Is there a gap in a chain of 3 species with biased exchange?

Each site of an infinite chain has the states |0⟩, |1⟩, |2⟩, and H = Σhᵢ, where hᵢ acts on 2 consecutive sites as P₁ + P₂, with orthogonal projectors on
P₁: |01⟩ − 3|10⟩
P₂: |02⟩ − 2|20⟩
Bound Δ, the infimum of the positive spectrum over all finite defects and domain walls between zero-energy states.

All bounds are rounded outwards (lower ones down, upper ones up). The percentage after “at least” comes from the printed bounds, and is rounded down.

The moves conserve the counts N(1) and N(2). Up to period 3, the repeating patterns on which no term acts are 0, 1, 2, 12, 112 and 122.

Upper bounds. H maps a finite defect in such patterns only to other shapes and positions of it, and any positive level among these is at least Δ (z is the Bloch phase per step, tried at ±1). A search of hundreds of defects for low levels gave these examples:
- …000 1 000… only hops, in steps of 1. On it 10H = 10 − 3z − 3z⁻¹. At z = 1 this is 2/5.
- …1212 0 1212… and …2121 0 2121… form a closed class, which travels in steps of 2. On it 10H = [[9,−4−3z⁻¹], [−4−3z,11]]. At z = 1 the lowest level is (2 − √2)/2 ≤ 0.2929.
- …000 2 000… only hops, in steps of 1. On it 5H = 5 − 2z − 2z⁻¹. At z = 1 this is 1/5.

On 3 sites, h₁+h₂ splits the strings on which it acts into connected classes:
001 010 100 (and 1 more with this spectrum): [[1,−3,0], [−3,10,−3], [0,−3,9]]/10, eigenvalues 0, 7/10, 13/10
002 020 200 (and 1 more with this spectrum): [[1,−2,0], [−2,5,−2], [0,−2,4]]/5, eigenvalues 0, 3/5, 7/5
012 102 120: [[1,−3,0], [−3,11,−4], [0,−4,8]]/10, characteristic polynomial x(50x² − 100x + 41), eigenvalues 0, (10 − 3√2)/10, (10 + 3√2)/10
021 201 210: [[2,−4,0], [−4,9,−3], [0,−3,9]]/10, characteristic polynomial x(25x² − 50x + 23), eigenvalues 0, (5 − √2)/5, (5 + √2)/5

On 4 sites, h₁+h₂+h₃ has these lowest classes:
0002 0020 0200 2000 (and 1 more with this spectrum): [[1,−2,0,0], [−2,5,−2,0], [0,−2,5,−2], [0,0,−2,4]]/5, characteristic polynomial x(x − 1)(25x² − 50x + 17), eigenvalues 0, (5 − 2√2)/5, 1, (5 + 2√2)/5
0022 0202 0220 2002 2020 2200: [[1,−2,0,0,0,0], [−2,6,−2,−2,0,0], [0,−2,5,0,−2,0], [0,−2,0,5,−2,0], [0,0,−2,−2,9,−2], [0,0,0,0,−2,4]]/5, characteristic polynomial x(x − 1)(25x² − 50x + 17)(25x² − 75x + 42), eigenvalues 0, (5 − 2√2)/5, (15 − √57)/10, 1, (5 + 2√2)/5, …
0122 1022 1202 1220: [[1,−3,0,0], [−3,11,−4,0], [0,−4,10,−4], [0,0,−4,8]]/10, characteristic polynomial x(x − 1)(50x² − 100x + 33), eigenvalues 0, (10 − √34)/10, 1, (10 + √34)/10

Lower bounds. Let εₘ be the least nonzero level of m consecutive terms with open ends. Terms more than 1 apart commute, so their products are ≥ 0, and ‖h‖ ≤ 1. Squaring the block and adding its translates, as Knabe did, then gives Δ ≥ (mεₘ − 1)/(m − 1). Gosset and Mozgunov's weights j(m + 1 − j) on the terms give (ε₇ − 1/12) at m = 7. A semidefinite program also finds a γ for which H² − γH splits into positive m-term pieces and positive distant products, so Δ ≥ γ.
m | largest matrix | εₘ ≥ | in the class of | Knabe | Gosset–Mozgunov | unknowns in the program | γ | seconds
2 | 3 | 0.5757 | 012 | 0.1514 | 0.1514 | 2 | 0.199999 | 0.03
3 | 6 | 0.4169 | 0122 | 0.125 | 0.162 | – | not run | 0.02
4 | 10 | 0.3415 | 01222 | 0.122 | 0.168 | – | not run | 0.04
5 | 20 | 0.2997 | 012222 | 0.124 | 0.171 | – | not run | 0.08
6 | 35 | 0.2741 | 0122222 | 0.128 | 0.173 | – | not run | 0.2
7 | 70 | 0.2573 | 01222222 | 0.133 | 0.173 | – | not run | 0.5

A short certificate, checked exactly, is M = {h₁,h₂} + ΣᵢΣ_P aᵢ(P) Pᵢ ≥ 0, where h = ΣP:
projector | a₁, a₂ | 1 − Σa
P₁ | 1/2, 3/10 | 1/5
P₂ | 2/5, 2/5 | 1/5
The anticommutators have total weight 1 at distance 1, as in H², and farther terms commute and have products ≥ 0. So the translates of M add up to at most H² − (1/5)H, and Δ ≥ 1/5. On each class of connected states on which a term acts, M is
001 010 100 (and 1 more with this spectrum): [[3,−12,9], [−12,50,−42], [9,−42,45]]/100, characteristic polynomial x(5000x² − 4900x + 273), eigenvalues 0, 0.0593, 0.921
002 020 200 (and 1 more with this spectrum): [[2,−6,4], [−6,18,−12], [4,−12,8]]/25, eigenvalues 0 (×2), 28/25
012 102 120: [[5,−21,12], [−21,89,−52], [12,−52,32]]/100, characteristic polynomial x(2500x² − 3150x + 41), eigenvalues 0, 0.0132, 1.25
021 201 210: [[8,−20,12], [−20,51,−33], [12,−33,27]]/100, characteristic polynomial x(1250x² − 1075x + 46), eigenvalues 0, 0.0452, 0.815

The certificate meets the last defect's level, so Δ = 1/5 exactly. The level ε₇ exceeds Δ by at least 28%.